25 free fermions in a polyomino of 13 squares

· · A · ·
· B C D ·
E F G H ·
I J K L M

A to M are unit squares. Spinless fermions fill the lowest 25 levels λₙ of the continuum −∇² in their union, which has hard walls. Bound each level and the total energy. How sharp is Yang's inequality?

Bounds are rounded outwards (lower ones down, upper ones up). Gaps and percentages come from the printed bounds.

With area 13, the Li–Yau bound on the sum is 2π×25²/13 ≥ 302.0. Cutting the region into rectangles, and freeing each side that isn't entirely wall, lowers every level. A rectangle's levels are π² times the sum of (half-waves/length)² along x and y:

piece | size | hard on | levels/π²
A | 1×1 | left, right, top | 1 + (1/2)² = 5/4; too high: 1 + (3/2)² = 13/4
BCDFGHJKL | 3×3 | bottom | 0 + (1/6)² = 1/36; (1/3)² + (1/6)² = 5/36; 0 + (1/2)² = 1/4; (1/3)² + (1/2)² = 13/36; (2/3)² + (1/6)² = 17/36; 0 + (5/6)² = 25/36; (2/3)² + (1/2)² = 25/36; (1/3)² + (5/6)² = 29/36; 1 + (1/6)² = 37/36; (2/3)² + (5/6)² = 41/36; 1 + (1/2)² = 5/4; 0 + (7/6)² = 49/36; (1/3)² + (7/6)² = 53/36; 1 + (5/6)² = 61/36; (2/3)² + (7/6)² = 65/36; (4/3)² + (1/6)² = 65/36; (4/3)² + (1/2)² = 73/36; 0 + (3/2)² = 9/4; (1/3)² + (3/2)² = 85/36; 1 + (7/6)² = 85/36; (4/3)² + (5/6)² = 89/36; too high: (2/3)² + (3/2)² = 97/36
EI | 1×2 | left, bottom, top | (1/2)² + (1/2)² = 1/2; (1/2)² + 1 = 5/4; too high: (1/2)² + (3/2)² = 5/2
M | 1×1 | right, bottom, top | (1/2)² + 1 = 5/4; too high: (3/2)² + 1 = 13/4

Hard partitions raise every level:

piece | size | levels/π²
A, M | 1×1 | 1 + 1 = 2; too high: 1 + 2² = 5
BCDFGHJKL | 3×3 | (1/3)² + (1/3)² = 2/9; (1/3)² + (2/3)² = 5/9; (2/3)² + (1/3)² = 5/9; (2/3)² + (2/3)² = 8/9; (1/3)² + 1 = 10/9; 1 + (1/3)² = 10/9; (2/3)² + 1 = 13/9; 1 + (2/3)² = 13/9; (1/3)² + (4/3)² = 17/9; (4/3)² + (1/3)² = 17/9; 1 + 1 = 2; (2/3)² + (4/3)² = 20/9; (4/3)² + (2/3)² = 20/9; 1 + (4/3)² = 25/9; (4/3)² + 1 = 25/9; (1/3)² + (5/3)² = 26/9; (5/3)² + (1/3)² = 26/9; (2/3)² + (5/3)² = 29/9; (5/3)² + (2/3)² = 29/9; (4/3)² + (4/3)² = 32/9; too high: 1 + (5/3)² = 34/9
EI | 1×2 | 1 + (1/2)² = 5/4; 1 + 1 = 2; 1 + (3/2)² = 13/4; too high: 2² + (1/2)² = 17/4

Crouzeix–Raviart levels μₙ on triangles of diameter at most h give 1/λₙ ≤ 1/μₙ + (0.1893h)² (Liu). This proves λ₂₉ ≥ 35.2, which lets the Lehmann–Goerisch method turn 28 piecewise polynomial Ritz functions into lower bounds. Level by level, there are four lower bounds and two upper ones:

n | ≥ cut | ≥ enclosing 5×4 box | ≥ Liu | ≥ Lehmann | ≤ Ritz | ≤ partitioned
1 | 0.27 | 1.01 | 1.86 | 1.87215 | 1.87216 | 2.20
2 | 1.37 | 2.19 | 3.99 | 4.00753 | 4.00755 | 5.49
3 | 2.46 | 2.86 | 4.95 | 4.98168 | 4.98169 | 5.49
4 | 3.56 | 4.04 | 6.77 | 6.79204 | 6.79205 | 8.78
5 | 4.66 | 4.16 | 8.18 | 8.23599 | 8.23602 | 10.97
6 | 4.93 | 5.94 | 9.24 | 9.31775 | 9.31779 | 10.97
7 | 6.85 | 6.02 | 10.75 | 10.81213 | 10.81214 | 12.34
8 | 6.85 | 6.93 | 11.98 | 12.06889 | 12.06892 | 14.26
9 | 7.95 | 7.13 | 12.49 | 12.57355 | 12.57357 | 14.26
10 | 10.14 | 8.78 | 13.48 | 13.57869 | 13.57871 | 18.65
11 | 11.24 | 9.10 | 15.34 | 15.44815 | 15.44818 | 18.65
12 | 12.33 | 10.26 | 15.59 | 15.69347 | 15.69349 | 19.74
13 | 12.33 | 10.48 | 17.35 | 17.50214 | 17.50217 | 19.74
14 | 12.33 | 11.44 | 18.59 | 18.75091 | 18.75094 | 19.74
15 | 12.33 | 11.86 | 19.60 | 19.73920 | 19.73921 | 19.74
16 | 13.43 | 12.33 | 20.17 | 20.38820 | 20.38829 | 21.94
17 | 14.53 | 13.42 | 21.13 | 21.32321 | 21.32325 | 21.94
18 | 16.72 | 14.82 | 23.20 | 23.47090 | 23.47101 | 27.42
19 | 17.82 | 15.42 | 24.04 | 24.31260 | 24.31275 | 27.42
20 | 17.82 | 15.81 | 25.20 | 25.46104 | 25.46131 | 28.52
21 | 20.01 | 16.18 | 26.27 | 26.60028 | 26.60054 | 28.52
22 | 22.20 | 16.67 | 27.18 | 27.49225 | 27.49263 | 31.81
23 | 23.30 | 17.00 | 28.62 | 28.98876 | 28.98939 | 31.81
24 | 23.30 | 18.97 | 29.94 | 30.35441 | 30.35518 | 32.08
25 | 24.39 | 19.73 | 30.57 | 31.04633 | 31.04752 | 35.10

Below, bracketing sums the cut and partitioned columns, and the finer Liu row and the last row sum theirs. The other rows are separate runs. Rows with a polynomial degree use Lehmann–Goerisch and Ritz, on meshes that are plain or graded towards the re-entrant corners. Liu's totals are compared with the last upper bound.

method | size | total ≥ | total ≤ | gap/upper | time
bracketing | 4 and 4 pieces | 303 | 488 | 38% | –
Liu, h = 0.35 | 588 edges | 375.5 | – | 13% | 0.1 s
Liu, h = 0.088 | 9840 edges | 426.4 | – | 1.0% | 2.1 s
degree 2 | 173 functions | no bound, as Ritz value 28 is 37.02 | 450.8 | – | 20 ms
degree 3 | 415 functions | 423.6 | 432.1 | 2.0% | 70 ms
degree 3, graded | 823 functions | 427.4 | 431.6 | 0.97% | 0.1 s
degree 5, graded | 3531 functions | 430.8122 | 430.8165 | 0.0010% | 0.4 s

In the plane, Yang's second inequality limits each level to three times the mean of those before it. For n = 2 to 25, the Ritz values make that at most 5.62, 8.82, 10.9, 13.3, 15.6, 17.7, 19.8, 21.8, 23.6, 25.3, 27.2, 28.9, 30.7, 32.5, 34.3, 36.0, 37.7, 39.5, 41.2, 43.0, 44.8, 46.5, 48.2, 50.0. It comes closest at n = 2, where Lehmann's bound is 71% of the limit.